Model of an ion on its first red and second blue sidebands with a Kerr term: which of two sectors lies lower

A doublet (σz = ±1, σ₊ = σ₋† = |↑⟩⟨↓|) couples to an untruncated oscillator a. In units of a's quantum,
H = a†a + 0.5σz + 0.5a†²a² + 1.5(aσ₊ + a†σ₋) + 0.3(a†²σ₊ + a²σ₋).
E₁ is the lowest energy among the states that H connects to |0,↓⟩ (no quanta), and E₂ the same for |1,↑⟩. Enclose E₂ − E₁.

Bounds are rounded outwards (lower ones down, upper ones up), and pivots are rounded down. Gaps come from the printed numbers.

First sector. aσ₊ annihilates |0,↓⟩, and a†²σ₊ and a†σ₋ alternately generate |0,↓⟩, |2,↑⟩, |3,↓⟩, |5,↑⟩, |6,↓⟩, …. In this chain d(n) = ⟨n|H|n⟩ and β(n) = ⟨n−1|H|n⟩², counting sites from 0.
|3j,↓⟩: d(2j) = 3j − 0.5 + 0.5(3j)(3j−1) = 4.5j² + 1.5j − 0.5, β(2j) = 2.25(3j).
|3j+2,↑⟩: d(2j+1) = (3j+2) + 0.5 + 0.5(3j+2)(3j+1) = 4.5j² + 7.5j + 3.5, β(2j+1) = 0.09(3j+2)(3j+1).
Thus d = −0.5, 3.5, 5.5, 15.5, 20.5, 36.5, 44.5, 66.5, … and β = 0, 0.18, 6.75, 1.8, 13.5, 5.04, 20.25, 9.9, ….

Second sector. a²σ₋ annihilates |1,↑⟩, and a†σ₋ and a†²σ₊ alternately generate |1,↑⟩, |2,↓⟩, |4,↑⟩, |5,↓⟩, |7,↑⟩, ….
|3j+1,↑⟩: d(2j) = (3j+1) + 0.5 + 0.5(3j+1)(3j) = 4.5j² + 4.5j + 1.5, β(2j) = 0.09(3j+1)(3j).
|3j+2,↓⟩: d(2j+1) = (3j+2) − 0.5 + 0.5(3j+2)(3j+1) = 4.5j² + 7.5j + 2.5, β(2j+1) = 2.25(3j+2).
Thus d = 1.5, 2.5, 10.5, 14.5, 28.5, 35.5, 55.5, 65.5, … and β = 0, 4.5, 1.08, 11.25, 3.78, 18, 8.1, 24.75, ….

In the first sector, ψ = (50, −7, 3) has Σψ² = 2558 and Σdψ² = −1250 + 171.5 + 49.5 = −1029, and the links subtract 2(350√0.18 + 21√6.75) ≥ 406.1, so ⟨H⟩ ≤ (−1029 − 406.1)/2558 ≤ −0.561. For any weight q > 0, a link can lower the energy by at most qψ(n)² + (β/q)ψ(n−1)², by a completed square. So H ≥ diag R, with R(n) = d(n) − q(n) − β(n+1)/q(n+1) and q(0) = 0. In the second sector, q(2j) = 2(3j+1) and q(2j+1) = 2(3j+2) give, for n ≥ 1,
R(2j) = 4.5j² + 4.5j + 1.5 − 2(3j+1) − 1.125 = 4.5j² − 1.5j − 1.625,
R(2j+1) = 4.5j² + 7.5j + 2.5 − 2(3j+2) − 0.045(3j+3) = 4.5j² + 1.365j − 1.635.
Beyond site 3, R(n) ≥ R(4) = 13.375 ≥ x = −0.223, so there the pivots of H − x, eliminated inwards by p(n) = d(n) − x − β(n+1)/p(n+1), are at least q(n). From q(4) = 14, rounding down:
p(3): 14.723 − 3.78/14 → 14.453
p(2): 10.723 − 11.25/14.453 → 9.944
p(1): 2.723 − 1.08/9.944 → 2.614
p(0): 1.723 − 4.5/2.614 → 0.001
All are positive, so E₂ ≥ −0.223 > −0.561 ≥ E₁.

Conversely, for E₂, ψ = (50, −41, 4, −1) has Σψ² = 4198 and Σdψ² = 3750 + 4202.5 + 168 + 14.5 = 8135, and the links subtract 2(2050√4.5 + 164√1.08 + 4√11.25) ≥ 9065.1, so ⟨H⟩ ≤ (8135 − 9065.1)/4198 ≤ −0.221. For E₁, q(2j) = 1.5(3j) and q(2j+1) = 1.5(3j+2) give
R(2j) = 4.5j² + 1.5j − 0.5 − 1.5(3j) − 0.06(3j+1) = 4.5j² − 3.18j − 0.56,
R(2j+1) = 4.5j² + 7.5j + 3.5 − 1.5(3j+2) − 1.5 = 4.5j² + 3j − 1.
Beyond site 3, R(n) ≥ R(4) = 11.08 ≥ x = −0.563, and from q(4) = 9:
p(3): 16.063 − 13.5/9 → 14.563
p(2): 6.063 − 1.8/14.563 → 5.939
p(1): 4.063 − 6.75/5.939 → 2.926
p(0): 0.063 − 0.18/2.926 → 0.001
Hence 0.338 ≤ E₂ − E₁ ≤ −0.221 + 0.563 = 0.342.

With more digits, and the two gaps' sum relative to the splitting of about 0.340:
last site kept | E₁ | E₂ | both gaps/splitting | decided | time
1 | [−0.571, −0.544] | [−0.233, −0.179] | 0.24 | yes | 7 ms
2 | [−0.56202, −0.56107] | [−0.2235, −0.2188] | 0.017 | yes | 7 ms
3 | [−0.561544, −0.561497] | [−0.221943, −0.221880] | 3.2e-4 | yes | 8 ms
4 | [−0.56151640, −0.56151600] | [−0.2219115, −0.2219101] | 5.3e-6 | yes | 7 ms
So 0.3396045 ≤ E₂ − E₁ ≤ 0.3396063 from the last row, against 2 without the coupling. The last row's upper states have ⟨a†a⟩ ≈ 0.0529 and ⟨σz⟩ ≈ −0.959, against ⟨a†a⟩ ≈ 1.41 and ⟨σz⟩ ≈ 0.209 (uncertified).

With the couplings scaled by λ:
λ | E₂ − E₁
0.25 | [1.77, 1.78]
0.5 | [1.33, 1.34]
0.75 | [0.840, 0.841]
1 | [0.339, 0.340]
1.25 | [−0.148, −0.147]
1.5 | [−0.585, −0.584]
2 | [−1.02, −1.01]
Both levels are continuous in λ, so they cross between λ = 1 and 1.25.